Temple and Schur bounds for Cu₄Mn as a four-armed star

Site 1 is Mn²⁺ (s = 5/2); sites 2, 3, 4, 5 are Cu²⁺ (s = 1/2). H = Σ J Sᵢ·Sⱼ over 4 bonds (model values, cm⁻¹):
J = 11 on 1–4
J = 10 on 1–2, 1–3, 1–5
Bound E(S), the lowest energy of total spin S, and find the ground state's spin.

Bounds are rounded outwards (lower ones down, upper ones up), and the squared elements w and the terms of Schur's sum are rounded up. Errors and differences come from the printed numbers.

With S(…) summing spins, H is H₀ = 10 S₁·S(2,3,4,5) plus V = S₁·S₄. If S(2,5), S(2,4,5) and S(2,3,4,5) have spins a, b and c, H₀ has Kambe's levels ε = −5 c(c+1) + 5 S(S+1) − 43.75. Also S₁·S₄ ≥ −(1/2)×(5/2 + 1) = −1.75.

By Weyl, a sector's nth level is at least its nth ε − 1.75; ρ is this bound for n = 2. Its first Kambe state has ⟨H⟩ = η ≥ E, where each bond of V adds J × projection factors × the dot product of the groups it joins. V's squared elements w to other states follow from 6j symbols, and only nonzero ones are listed. Temple gives E ≥ η − Σw/(ρ − η) if η < ρ. The Schur complement gives E ≥ L if L < ρ and Σ w/(ε − 1.75 − L) ≤ η − L.

S = 3/2, 4 multiplets: (a, b, c) = (1, 3/2, 2) at ε = −55, (0, 1/2, 1) at −35, (1, 1/2, 1) at −35, (1, 3/2, 1) at −35.
  η = −55 + 1×(1/4)×(−11/2) = −56.375, and ρ = −36.75.
  To (1, 1/2, 1) at −35: w = 7/8 = 0.875
  To (1, 3/2, 1) at −35: w = 7/64 < 0.1094
  Temple: E ≥ −56.375 − 0.9844/19.625 ≥ −56.4252.
  Schur: L = −56.4251 works, as 0.875/19.6751 + 0.1094/19.6751 ≤ 0.04448 + 0.00557 = 0.05005 ≤ 0.0501.

S = 1/2, 1 multiplet: (a, b, c) = (1, 3/2, 2) at ε = −70.
  η = −70 + 1×(1/4)×(−7) = −71.75, which is E.

Diagonalization certifies −56.41916 ≤ E(3/2) ≤ −56.41915. Errors from that upper end, relative to η − E ≈ −56.375 + 56.41915 = 0.04415, with Schur and Ritz keeping the lowest Kambe states exactly:
  Weyl: ≥ −56.75 (749%)
  Temple: ≥ −56.4252 (14%)
  1 state: ≥ −56.4251 (13%), ≤ −56.375 (100%)
Second-order perturbation theory, −56.375 − 0.875/20 − 0.1094/20 ≈ −56.4242, is too low by 11% of η − E.

For other spins Weyl gives E(5/2) ≥ −31.75 from (1, 3/2, 2), E(7/2) ≥ 3.25 from (1, 3/2, 2), E(9/2) ≥ 48.25 from (1, 3/2, 2). So S = 1/2 is lowest, by between −56.41916 + 71.75 = 15.33084 and −56.41915 + 71.75 = 15.33085 cm⁻¹.